The C3–C4 spin correlation in 4-fluoroaniline from density matrices under an energy cap

4-Fluoroaniline, C₆H₆FN, is the planar ring C(NH₂)–CH–CH–C(F)–CH–CH, numbered 1 to 6 in that order, with N7 on C1 and F8 on C4. The ring atoms lie on a circle in the yz plane, with z pointing from its centre to C1 and numbers increasing from +z towards +y, and outside bonds are radial (120° angles within substituents). Its bonds, and their symmetric copies, are C1–C2 = 1.41, C2–C3 = 1.40, C3–C4 = 1.39, C1–N7 = 1.38, C4–F8 = 1.35, N–H = 1.01 and C–H = 1.09 Å. Ĥ is the Coulomb Hamiltonian of 10 π electrons (48 more are frozen) in 8 orbitals: π₁² π₂² π₃² π₄² π₅² of Hartree–Fock (RHF) in cc-pVDZ, and the 3 virtual π combinations closest to the STO-3G space. Its rounded integrals define a finite-basis problem, not the continuum one. Energies are in mEh, with totals counted from E(RHF) = −384.607 Eh. The Fock levels are π₁ −674 (85% on F8), π₂ −534, π₃ −443 (41% on N7), π₄ −345 (26% each on C2 and C6), π₅ −283 (24% on C4), π₆ 229 (26% each on C3 and C5), π₇ 255 (34% on C1) and π₈ 464 (20% on C1). Percentages are uncertified weights of orbitals on atoms and, below, of vectors in excitations i → a of the RHF determinant (only the largest are listed).

ψ is the lowest of 616 ¹A₁ states (in C₂v), and A is the C3–C4 spin correlation, the scalar product of the π spins on the two atoms, averaged over its C₂v images. Operators are projected on these states. Atomic orbitals are the valence STO-3G functions, projected on the active orbitals and Löwdin-orthogonalized. Enclose ⟨A⟩ in ψ by semidefinite programs over the 616 elements of the one- and two-electron density matrices, given the electron number N, the spin S and an upper bound U on the energy. Bounds are rounded outwards. Widths are taken from the printed bounds; other table entries, intermediate steps and diagnostics use unrounded values.

On the ¹A₁ states, verified factorizations give A₋ = −0.5 ≤ A ≤ A₊ = 0.25. Every state has ⟨O†O⟩ ≥ 0 for O ~ aa (D), a†a† (Q) and a†a (G), and ⟨O†O + OO†⟩ ≥ 0 for aaa (T1). For O ~ a†a that keep its spin and spatial symmetry, the eigenstate ψ also obeys 16 Brillouin equations ⟨[Ĥ, O]⟩ = 0 (B) and, being the lowest, stability, ⟨[O†, [Ĥ, O]]⟩ ≥ 0 (St). So ⟨A⟩ lies between the extremes of A over all density matrices that pass these tests and have ⟨Ĥ⟩ ≤ U; no gap is needed. With U = −65.80, from full CI, verified dual solutions give these intervals, whose widths are in units of 0.0713, the distance from RHF's −0.1563 to the uncertified true −0.2276:
conditions | largest block | seconds | energy ≥ | ⟨A⟩ | width
D and occupations ≤ 2 | 24 | 0.85 | −4245 | [−2.251, 1.501] | 53
DQ | 24 | 1.5 | −290 | [−0.560, 0.146] | 9.9
DQG | 40 | 3.2 | −77 | [−0.302, −0.174] | 1.8
DQG + B | 40 | 3.2 | −77 | [−0.294, −0.179] | 1.6
DQG + T1 | 94 | 12 | −68.4 | [−0.260, −0.201] | 0.83
DQG + T1 + B | 94 | 12 | −68.4 | [−0.256, −0.204] | 0.73

B removes 10% of the DQG width. It cannot raise the energy bound, since the relaxed set is closed under orbital rotations. T1 takes the distance from that bound to U from 11.2 to 2.6, for which a square-root law predicts a width of 0.128×√(2.6/11.2) ≈ 0.062; it is 0.059. Keeping occupations between 0 and 2, DQG + B gives [−0.302, −0.167] without D, [−0.314, −0.147] without Q and [−0.551, 0.145] without G.

On states of this N and S, with the squares O†O sorted by O's spin, the DQG certificates read, with rounded multipliers, A + 0.302 ⪰ 0.00266(U − Ĥ) + squares, whose mean in ψ includes 44% from triplet G, 31% from singlet G and 12% from singlet D; and −0.174 − A ⪰ 0.00336(U − Ĥ) + squares, whose mean in ψ includes 34% from singlet G, 30% from triplet G and 15% from triplet Q. DQG's extreme one-electron density matrices (uncertified) differ most in:
element | at the minimum | in ψ | at the maximum
π₃–π₇ | −0.038 | 0.004 | 0.065
π₅–π₈ | −0.035 | 0.005 | 0.065
π₂–π₇ | 0.044 | 0.009 | −0.035
π₇ | 0.139 | 0.072 | 0.065
The minimum has |⟨[Ĥ, O]⟩| = 35 for the rotation of π₁ into π₈, and a violated doublet T1 condition, led by a(π₄) a(π₄) a(π₆). The maximum has |⟨[Ĥ, O]⟩| = 37 for the rotation of π₅ into π₈, and a violated doublet T1 condition, led by a(π₅) a(π₅) a(π₇).

Looser caps give these intervals, beside the extremes over genuine states under the same cap:
cap U | all ¹A₁ states (uncertified) | DQG | DQG + B | DQG + B + St
none | – | [−0.613, A₊] | [−0.613, A₊] | [−0.613, A₊]
0 (RHF) | [−0.366, −0.077] | [−0.398, −0.051] | [−0.379, −0.062] | [−0.379, −0.064]
−61.9 (CISD) | [−0.263, −0.192] | [−0.311, −0.162] | [−0.303, −0.168] | [−0.303, −0.168]
−65.80 (full CI) | [−0.2289, −0.2263] | [−0.302, −0.174] | [−0.294, −0.179] | [−0.294, −0.179]

The RHF value, −0.1563, is first excluded by DQG, and DQG + T1 + B proves that correlation in this space lowers ⟨A⟩ by 0.047 to 0.100. ⟨A⟩ is negative, as DQG is the first to prove.